Quantum bond vibrations in an acyclic C₁₃H₁₅ skeleton

In a Su–Schrieffer–Heeger model without Coulomb terms, 13 π electrons in all, each of spin ½, move on 13 carbon atoms, bonded along 1–2–3–4–5–6–7–8, 5–12–13, 6–10–11, 7–9. The one-electron matrix h has −t on each of the 12 bonds, and each t is the coordinate of its own untruncated oscillator, with the potential (t − 1)²/κ and the quantum ω. In units of an unstrained bond's hopping, κ = 1 and ω = 0.1. Enclose the ground energy E, counted from the free oscillators' zero-point energy.

Bounds are rounded outwards (lower ones down, upper ones up), and both terms of a bond's energy are rounded so as to lower it. The tables' gaps come from the printed numbers.

At t = 1, det(x + h) = x(x² − 2)(x¹⁰ − 10x⁸ + 32x⁶ − 38x⁴ + 15x² − 1). The occupied Hückel levels are −2.237, −1.720, −1.414, −1.162, −0.777, −0.288, 0, the last singly, which give −15.196. A Lewis structure that doubles 1–2, 3–4, 5–6, 7–9, 10–11, 12–13, at t = 2, gives E ≤ −6·3 = −18.

At any geometry the electrons' energy is at least −tr|X|, with X = h − μ, and tr|X| ≤ tr(A + XA⁻¹X)/2 for every matrix A > 0. That is quadratic in the t's, so H lies above a set of softened harmonic oscillators. For μ = 0 and a diagonal A, each atom adds −A/2. A bond gains −ct², with c the mean of 1/A on its two atoms, and its ground energy is −c/(1 − κc) + (ω/2)(√(1 − κc) − 1).
A = 2.4, as in McClelland's bound, gives E ≥ −13·1.2 − 12(0.7143 + 0.0119) = −24.3144. Better, take A = 1.9 on the five atoms with one bond, 2.5 on the five atoms with two bonds and 2.8 on the three atoms with three bonds:
three bonds of type 1–2: c = 44/95, 1 − κc = 51/95, energy −0.8628 − 0.0134
two bonds of type 1–3: c = 235/532, 1 − κc = 297/532, energy −0.7913 − 0.0127
two bonds of type 2–2: c = 2/5, 1 − κc = 3/5, energy −0.6667 − 0.0113
three bonds of type 2–3: c = 53/140, 1 − κc = 87/140, energy −0.6092 − 0.0106
two bonds of type 3–3: c = 5/14, 1 − κc = 9/14, energy −0.5556 − 0.01
So E ≥ −(5·1.9 + 5·2.5 + 3·2.8)/2 − 3·0.8762 − 2·0.804 − 2·0.678 − 3·0.6198 − 2·0.5656 = −23.7832.

From above, relaxing the bonds to t = 1 + κp, with p the bond order, moves the levels to −3.45, −2.76, −2.36, −2.09, −1.56, −0.77, 0, at an elastic cost of 5.471. From the unrounded levels, that determinant gives E ≤ −20.520, and mixing in states with one phonon and one electron–hole pair gives E ≤ −20.564 (40 ms). The tables give upper minus lower bound relative to the upper bound's gain over Hückel, here 5.368. The choice A = |X|, with μ at the Fermi level, makes the inequality exact at one geometry, but here μ lies on the half-filled level, so |X| is singular. The first two rows are worked above, and the last bound is a separate certificate with a full matrix A.
A | E ≥ | gap
a number | −24.3144 | 70%
by number of bonds | −23.7832 | 60%
optimized (0.1 s) | −21.077 | 9.6%

The optimized A leaves frequencies of 0.06, 0.46, 0.51, 0.54, 0.56, 0.60, 0.64, 0.72, 0.75, 0.77, 0.78, 0.80 times ω. Against the determinant it loses 0.557, 57% of that in the potential's minimum and 43% in zero-point energy, while the phonon admixture gains 0.044. Uncertified:
bonds | relaxed t | mean t in the lower bound
1–2 | 1.93 | 1.92
2–3, 6–10 | 1.36 | 1.37
3–4 | 1.87 | 1.84
4–5 | 1.38 | 1.40
5–6 | 1.78 | 1.74
5–12 | 1.34 | 1.35
6–7 | 1.31 | 1.31
7–8 | 1.67 | 1.65
7–9 | 1.67 | 1.66
10–11 | 1.93 | 1.91
12–13 | 1.94 | 1.93

one change | range of relaxed t | E ≥, optimized A | E ≤ | gap
ω = 0.03 | as above | −20.908 | −20.534 | 7.0%
ω = 0.3 | as above | −21.542 | −20.642 | 17%
ω = 0.5 | as above | −21.980 | −20.709 | 23%
ω = 1 | as above | −22.986 | −20.847 | 38%
κ = 0.1 | 1.04 to 1.09 | −15.805 | −15.721 | 16%
κ = 0.2 | 1.07 to 1.18 | −16.387 | −16.249 | 13%
κ = 0.3 | 1.11 to 1.27 | −16.968 | −16.780 | 12%
κ = 1.2 | 1.35 to 2.13 | −22.271 | −21.667 | 9.3%
κ = 1.5 | 1.41 to 2.43 | −24.076 | −23.339 | 9.1%